Three-index conditions on a few orbitals: quintet MoH₂ with Mo–H1 at 2.9 Å, (8e, 8o)

The model geometry, chosen for the quintet, is C2v, with these bond lengths in Å: each Mo–H 1.71. Angle: H1–Mo–H2 108°. From there Mo–H1 is set to 2.9 Å, the pieces moving rigidly. H is the Coulomb Hamiltonian of 8 electrons in the 8 natural orbitals of a ⁵A′ CASSCF/def2-SVP (core potential on Mo) solution, with 4 inner orbitals (3 a′, 1 a″) kept full. This finite model is defined by its integrals in double precision, and its lower bounds say nothing about the continuum.

Orbitals (Cs labels; main atomic weights):
1 (a′): σ(Mo–H2); H2 1s 65%, Mo 4d 22%
2 (a′): σ(Mo–H1); H1 1s 59%, Mo 4d 21%
3 (a″), 4 (a′), 5 (a″), 6 (a′): Mo 4d
7 (a′): σ*(Mo–H1); H1 1s 40%, Mo 4d 29%
8 (a′): σ*(Mo–H2); Mo 4d 33%, H2 1s 32%

The determinant Φ with occupations |22111100⟩ and unpaired spins up lies at −68.5128 hartree. E is H's lowest quintet eigenvalue, in millihartree (mEh) from there, and −E will be called the correlation energy. On which orbitals must T1 and T2′ be imposed to mend the DQG lower bound?

Energy bounds are rounded outwards (lower ones down, upper ones up). The gaps and percentages that follow come from the printed numbers.

⟨H⟩ is linear in the one- and two-electron density matrices (the moments), so its minimum under conditions that every state obeys is a lower bound, here certified in interval arithmetic. The minimizing moments are called the optimum. With annihilators a, occupations n = a†a and their total N, ⟨B†B⟩ ≥ 0 for any linear combination B of monomials aa (D), a†a† (Q) or a†a (G). For aaa (T1) or a†aa (T2), the three-electron terms cancel in ⟨B†B + BB†⟩ ≥ 0. T2′ is ⟨B†B + CC†⟩ ≥ 0, where C is of type a†aa and B adds single annihilators to it. The moments are averaged over the quintet (Ψ's below, too), and obey the sum rules ⟨S²⟩ = 6 and ⟨X(N − 8)⟩ = 0 for X = 1 or a†a.

Full CI (360 ⁵A′ functions) gives a state Ψ with the leading weights |22111100⟩ 0.676, |21111110⟩ 0.169, |20111120⟩ 0.121, |02111102⟩ 0.013, |12111101⟩ 0.0073, |11111111⟩ 0.0044 and occupations 1.948, 1.571, 1.000, 1.000, 1.000, 1.000, 0.428, 0.053. Ψ proves E ≤ −99.695 and is numerically exact, so a lower bound's gap to that is its own slack. DQG gives E ≥ −111.76 in 0.4 s, a gap of 12.065 mEh, or 12% of the correlation energy.

Restricted to k orbitals, T1 and T2′ are matrices with one row for each operator, or k(2k² − k + 1) spin-adapted rows. The DQG optimum, with (uncertified) occupations 1.934, 1.610, 0.999, 0.999, 0.999, 0.999, 0.396, 0.065, violates them by over 10⁻⁵ on 22 of the 28 pairs, 56 of the 56 triples and 70 of the 70 quadruples of orbitals. An eigenvalue is the least value of a condition's mean square over B with coefficients of norm 1. Each line below adds the conditions on one of the most violated sets to DQG, or on all sets of a size at once, as separate matrices.
orbitals | rows | lowest eigenvalue | E ≥ | DQG gap closed
{4,7} | 14 | −0.0094 | −111.72 | 0.3%
{2,4} | 14 | −0.0075 | −111.73 | 0.2%
{2,3,7} | 48 | −0.071 | −110.79 | 8.0%
{2,5,7} | 48 | −0.063 | −110.59 | 9.7%
{2,4,7} | 48 | −0.063 | −110.76 | 8.3%
{2,3,5,7} | 116 | −0.074 | −109.27 | 21%
{2,3,7,8} | 116 | −0.073 | −110.40 | 11%
{1,2,3,7} | 116 | −0.071 | −110.68 | 9.0%
{2,3,6,7} | 116 | −0.071 | −109.54 | 18%
all pairs | 392 | – | −111.12 | 5.3%
all triples | 2688 | – | −105.96 | 48%
all quadruples | 8120 | – | −103.48 | 69%

Now grow the best of those quadruples, 2 [σ(Mo–H1)], 3, 5 [Mo 4d] and 7 [σ*(Mo–H1)], by adding each time the orbital that exposes the lowest eigenvalue. The DQG optimum violates T1 on the set. Take B₁ = a₃↑a₂↓a₂↑ and B₂ = a₇↑a₃↓a₂↑ (braces are anticommutators).
rounded mean of | Ψ | DQG
{B₁†, B₁} = n₂↑n₂↓n₃↑ + (1−n₂↑)(1−n₂↓)(1−n₃↑) = 1 − n₂↑ − n₂↓ − n₃↑ + n₂↑n₂↓ + n₂↑n₃↑ + n₂↓n₃↑ | 0.411 | 0.469
{B₂†, B₂} = n₂↑n₃↓n₇↑ + (1−n₂↑)(1−n₃↓)(1−n₇↑) | 0.073 | 0.016
{B₁†, B₂} = [n₂↑ + (1−n₂↑)]a†₂↓a†₃↑a₇↑a₃↓ = a†₂↓a†₃↑a₇↑a₃↓ | 0.141 | 0.130
In the last column the cross term's size exceeds the Cauchy–Schwarz limit √(0.469×0.016) = 0.087. For B = B₁ − 3B₂, ⟨B†B + BB†⟩ = 0.469 + 9×0.016 − 6×0.130 = −0.167, against 0.222 in Ψ.
The DQG optimum violates T2′ on the set. Take B₁ = a†₃↓a₂↓a₂↑ and B₂ = a†₃↑a₇↑a₂↑.
rounded mean of | Ψ | DQG
{B₁†, B₁} = n₂↑n₂↓(1−n₃↓) + (1−n₂↑)(1−n₂↓)n₃↓ = n₃↓ + n₂↑n₂↓ − n₂↑n₃↓ − n₂↓n₃↓ | 0.411 | 0.468
{B₂†, B₂} = n₂↑(1−n₃↑)n₇↑ + (1−n₂↑)n₃↑(1−n₇↑) | 0.073 | 0.017
{B₁†, B₂} = [n₂↑ + (1−n₂↑)]a†₂↓a†₃↑a₇↑a₃↓ = a†₂↓a†₃↑a₇↑a₃↓ | 0.141 | 0.130
In the last column the cross term's size exceeds the Cauchy–Schwarz limit √(0.468×0.017) = 0.089. For B = B₁ − 3B₂, ⟨B†B + BB†⟩ = 0.468 + 9×0.017 − 6×0.130 = −0.159, against 0.222 in Ψ. With 116 rows on {2,3,5,7} (0.4 s), E ≥ −109.27: 21% of the DQG gap is closed.

Adding orbital 1, 4, 6 or 8 would expose an eigenvalue of −0.0098, −0.049, −0.041 or −0.015, so 4 [Mo 4d] is next. The previous optimum violates T1 on the enlarged set. For B = a₇↑a₄↓a₄↑, {B†, B} = n₄↑n₄↓n₇↑ + (1−n₄↑)(1−n₄↓)(1−n₇↑) = 1 − n₄↑ − n₄↓ − n₇↑ + n₄↑n₄↓ + n₄↑n₇↑ + n₄↓n₇↑ has the rounded mean 0.000 in Ψ, but −0.009 in that optimum.
The previous optimum violates T2′ on the enlarged set. Take B₁ = a†₄↓a₂↓a₂↑, B₂ = a†₄↑a₇↑a₂↑ and B₃ = a†₄↓a₇↑a₂↓.
rounded mean of | Ψ | optimum
{B₁†, B₁} = n₂↑n₂↓(1−n₄↓) + (1−n₂↑)(1−n₂↓)n₄↓ = n₄↓ + n₂↑n₂↓ − n₂↑n₄↓ − n₂↓n₄↓ | 0.411 | 0.442
{B₂†, B₂} = n₂↑(1−n₄↑)n₇↑ + (1−n₂↑)n₄↑(1−n₇↑) | 0.073 | 0.029
{B₃†, B₃} = n₂↓(1−n₄↓)n₇↑ + (1−n₂↓)n₄↓(1−n₇↑) | 0.031 | 0.017
{B₁†, B₂} = [n₂↑ + (1−n₂↑)]a†₂↓a†₄↑a₇↑a₄↓ = a†₂↓a†₄↑a₇↑a₄↓ | 0.142 | 0.123
{B₁†, B₃} = −[n₂↓(1−n₄↓) − (1−n₂↓)n₄↓]a†₂↑a₇↑ = −(n₂↓ − n₄↓)a†₂↑a₇↑ | 0.072 | 0.059
{B₂†, B₃} = −[n₇↑ + (1−n₇↑)]a†₂↑a†₄↓a₄↑a₂↓ = −a†₂↑a†₄↓a₄↑a₂↓ | 0.014 | −0.006
For B = B₁ − 3B₂ − 2B₃, the last column gives ⟨B†B + BB†⟩ = 0.442 + 9×0.029 + 4×0.017 − 6×0.123 − 4×0.059 − 12×0.006 = −0.275, against 0.220 in Ψ. With 230 rows on {2,3,4,5,7} (0.6 s), E ≥ −107.99: 31% of the DQG gap is closed.

Adding orbital 1, 6 or 8 would expose an eigenvalue of −0.014, −0.036 or −0.016, so 6 [Mo 4d] is next. The previous optimum violates T1 on the enlarged set. Take B₁ = a₇↓a₇↑a₆↑, B₂ = a₇↑a₆↓a₂↑ and B₃ = a₇↓a₆↑a₂↑.
rounded mean of | Ψ | optimum
{B₁†, B₁} = n₆↑n₇↑n₇↓ + (1−n₆↑)(1−n₇↑)(1−n₇↓) = 1 − n₆↑ − n₇↑ − n₇↓ + n₆↑n₇↑ + n₆↑n₇↓ + n₇↑n₇↓ | 0.411 | 0.432
{B₂†, B₂} = n₂↑n₆↓n₇↑ + (1−n₂↑)(1−n₆↓)(1−n₇↑) | 0.076 | 0.045
{B₃†, B₃} = n₂↑n₆↑n₇↓ + (1−n₂↑)(1−n₆↑)(1−n₇↓) | 0.030 | 0.023
{B₁†, B₂} = −[n₇↑ + (1−n₇↑)]a†₆↑a†₇↓a₆↓a₂↑ = −a†₆↑a†₇↓a₆↓a₂↑ | −0.147 | −0.131
{B₁†, B₃} = −[n₆↑n₇↓ − (1−n₆↑)(1−n₇↓)]a†₇↑a₂↑ = (1 − n₆↑ − n₇↓)a†₇↑a₂↑ | 0.073 | 0.070
{B₂†, B₃} = [n₂↑ + (1−n₂↑)]a†₆↓a†₇↑a₇↓a₆↑ = a†₆↓a†₇↑a₇↓a₆↑ | −0.016 | −0.002
For B = B₁ + 2B₂ − 2B₃, the last column gives ⟨B†B + BB†⟩ = 0.432 + 4×0.045 + 4×0.023 − 4×0.131 − 4×0.070 + 8×0.002 = −0.084, against 0.083 in Ψ.
The previous optimum violates T2′ on the enlarged set. Take B₁ = a†₂↓a₆↓a₂↑ and B₂ = a†₂↓a₆↓a₆↑.
rounded mean of | Ψ | optimum
{B₁†, B₁} = n₂↑(1−n₂↓)n₆↓ + (1−n₂↑)n₂↓(1−n₆↓) = n₂↓ − n₂↑n₂↓ + n₂↑n₆↓ − n₂↓n₆↓ | 0.106 | 0.066
{B₂†, B₂} = (1−n₂↓)n₆↑n₆↓ + n₂↓(1−n₆↑)(1−n₆↓) | 0.000 | −0.001
{B₁†, B₂} = [(1−n₂↓)n₆↓ − n₂↓(1−n₆↓)]a†₂↑a₆↑ = −(n₂↓ − n₆↓)a†₂↑a₆↑ | 0.000 | −0.020
The last column's −0.001 for B₂ is already impossible, and the cross term makes it worse. For B = B₁ + 3B₂, ⟨B†B + BB†⟩ = 0.066 − 9×0.001 − 6×0.020 = −0.063, against 0.106 in Ψ. With 402 rows on {2,3,4,5,6,7} (1.1 s), E ≥ −106.92: 40% of the DQG gap is closed.

Adding orbital 1 or 8 would expose an eigenvalue of −0.032 or −0.021, so 1 [σ(Mo–H2)] is next. With 644 rows on {1,2,3,4,5,6,7} (2.3 s), E ≥ −105.81: 49% of the DQG gap is closed.

Orbital 8 [σ*(Mo–H2)] comes last. With 968 rows on {1,2,3,4,5,6,7,8} (7.0 s), E ≥ −99.938: 98% of the DQG gap is closed, and 0.243 mEh (0.24% of the correlation energy) is left.

Leaving one orbital out loses part of the full gain, from DQG to T1 and T2′ on all orbitals:
orbital | occupation in Ψ | E ≥ | share of the full gain lost
1 [σ(Mo–H2)] | 1.948 | −104.79 | 41%
2 [σ(Mo–H1)] | 1.571 | −108.18 | 70%
3 [Mo 4d] | 1.000 | −102.51 | 22%
4 [Mo 4d] | 1.000 | −102.88 | 25%
5 [Mo 4d] | 1.000 | −102.49 | 22%
6 [Mo 4d] | 1.000 | −104.14 | 36%
7 [σ*(Mo–H1)] | 0.428 | −108.50 | 72%
8 [σ*(Mo–H2)] | 0.053 | −105.81 | 50%

So 7 of the 8 orbitals, with 67% of the rows, bring 50% of what all 8 gain.